Three proposed lower bounds for Sn³⁸⁺

In atomic units and in the continuum, twelve electrons around a fixed charge 50 have H = Σ (pᵢ²/2 − 50/rᵢ) + Σ 1/rᵢⱼ, with 66 pairs. E is the lowest energy.
Test these claims.
(a) The repulsion is at least the Hartree energy, and so at least its tangent at a cloud with potential 12(1/r − 19/(e^(19r) − 1)), whose self-energy is below 12²·19/7. The screened levels sum to at least −4439.4, so E ≥ −4439.4 − 12²·19/7.
(b) 1/rᵢⱼ ≥ 1/(rᵢ + rⱼ) ≥ (1/rᵢ + 1/rⱼ)/4 reduces the nuclear charge by 11/4, and filling shells gives E ≥ −47.25²·(2 + 8/4 + 2/9)/2.
(c) The shells hold 2, 8, 2. Each electron is screened by those in lower shells and by half of the others in its own, so E ≥ −2·49.5²/2 − 8·44.5²/8 − 2·39.5²/18.

Final and intermediate bounds are rounded outwards (lower ones down, upper ones up) unless marked otherwise, with their coefficients rounded in the safe direction. The gap comes from the printed bounds.

1. A trial state. For this bound, take the filling 1s² 2p⁶ 2s² 3d², which needn't be the atom's own. Average over determinants and drop exchange. By Newton's theorem each pair repels by at most ⟨1/r⟩ of its later member, so each subshell sees a point charge Z* and can be hydrogenic. Within a nodeless one there is a further factor 1 − C(4n, 2n)/16ⁿ, at most 5/8 for 1s, 0.73 for 2p and 0.78 for 3d. Some combination of hydrogenic 1s and 2s is orthogonal to the 1s already chosen, and serves as 2s with energy at most −Z*²/8.
1s²: Z* = 50 − 5/16 = 49.6875, energy −2·49.6875²/2 ≤ −2468
2p⁶: Z* = 50 − 2 − 2.5·0.73 = 46.175, energy −6·46.175²/8 ≤ −1599
2s²: Z* = 50 − 8 − 0.5 = 41.5, energy −2·41.5²/8 ≤ −430
3d²: Z* = 50 − 10 − 0.5·0.78 = 39.61, energy −2·39.61²/18 ≤ −174
The sum gives E ≤ −4671.

2. A bound that holds. The bare shells give −1250·(2 + 8/4 + 2/9) ≥ −5278. Let v = δ/(e^(δr) − 1). Lowering the centrifugal 1/r² to v² + δv makes −50v solvable (Eckart), with levels −(50/n − nδ/2)²/2 for all ℓ < n. Once n²δ ≥ 100 a level counts as 0, which is higher. Their filled sum is at least
S = −(50 − δ/2)² − 4(25 − δ)² = −5000 + 250δ − 17δ²/4, if δ ≥ 100/9, which unbinds n = 3 and leaves 2 of the 12 at zero energy.
A cloud with potential Q(1/r − v) turns p²/2 − 50/r into Q/50 of the screened operator plus 1 − Q/50 of the bare one, and each is filled separately. The kernel (1 − e^(−μr))/r < 1/r is positive definite, and completing its square about a potential u(r)/r with u(0) = 0 gives Σ 1/rᵢⱼ ≥ Σ u(rᵢ)/rᵢ − ½∫(u′² + u″²/μ²)dr − 6μ. For u = Q(1 − rv) the integral term is Q²(δ + δ³/(5μ²))(15 − π²)/36, and (15 − π²)/36 < 1/7. The rows show the best Q from a scan of integers, and one other.
Q = 12, μ = 1.1δ: E ≥ (6/25)S − (19/25)·5278 − (144/7 + 144/(35·1.1²) + 12·1.1/2)δ ≥ −5212 + 29.42δ − 1.02δ², at least −5001 for δ = 14.
Q = 13, μ = 1.2δ: E ≥ (13/50)S − (37/50)·5278 − (169/7 + 169/(35·1.2²) + 12·1.2/2)δ ≥ −5206 + 30.30δ − 1.105δ², at least −4999 for δ = 14.

3. The claims.
(a) comes to about −4830, which the bounds here don't decide. The argument fails. The Hartree energy counts 12²/2 pairs where there are 66, and knows nothing of exchange or correlation. Step 2 pays for that through μ.
(b) comes to about −4713, which the bounds here don't decide, though a numerical estimate of E, −4771 (uncertified), is below it. The argument fails. The second inequality is reversed: at the radii 1/50 and 9/50 its sides are 5.00 and 13.9.
(c) comes to −4604 (rounded down), and is false: the trial state lies at least 67 below it. Newton's theorem makes that the most screening, not the least, so the number is an upper bound.

Result: −4999 ≤ E ≤ −4671. The gap is 7.0% of the trial state's total binding, 4671.